A wire with four sharp bends

A hard-walled strip of width 1 has mitred corners. Its centre line comes from infinity, turns 120° left at A, runs 3.5, turns 30° right at B, runs 1, turns 60° right at C, runs 1, turns 30° left at D, and goes on for ever. Bound the eigenvalues λₙ of −∇² below the continuum's edge π².

Bounds are rounded outwards (lower ones down, upper ones up). Gaps and binding energies come from the printed numbers.

A 60° sector of radius 2 fits into the outer corner at A, out to the inner corner. The first zero of J₃ is below 6.381, so λ₁ ≤ (6.381/2)² ≤ 10.18, too high to show binding.

Let the two leads start 1/4 beyond the first and last inner corners. Cut each lead off. A hard wall at the cut raises the levels. A Robin wall with the coefficient κ = √(t − ε), where t is that lead's threshold, can only lower any level that lies below the energy ε. With ε at the edge, finite elements (Lehmann–Goerisch from below, Ritz from above) bracket the count:

lead kept, in widths | Robin levels ≥ | hard levels ≤ | count | time
0 | 7.493, 9.522, 10.61 | 8.551, 9.943 | 1 to 2 | 0.4 s
1/2 | 7.800, 9.575, 10.49 | 8.051, 9.812, 10.94 | 2 | 0.3 s
3/2 | 7.904, 9.623, 10.28 | 7.927, 9.708, 10.68 | 2 | 0.3 s

Putting ε at each level gives the lower bounds below, and trial tails that decay at the rate κ give the upper ones. Binding is the edge minus the upper bound.

n | κ | lower | upper | binding/edge | gap/binding
1 | 1.396 | 7.9131 | 7.9180 | 19.8% | 0.25%
2 | 0.46 | 9.65769 | 9.65785 | 2.15% | 0.076%

So exactly two levels lie below the edge. By the same method, a lone bend has its lowest level in [9.8597, 9.8599] at 30°, [9.7195, 9.7199] at 60° and [7.9131, 7.9186] at 120°. So by the upper bounds λ₁ binds 1.00 times as strongly as the sharpest bend alone. The table gives the trial probabilities (uncertified).

n | AB | BC | CD | both ends
1 | 50.0% | <0.1% | <0.1% | 50.0%
2 | 15.9% | 28.5% | 29.8% | 25.8%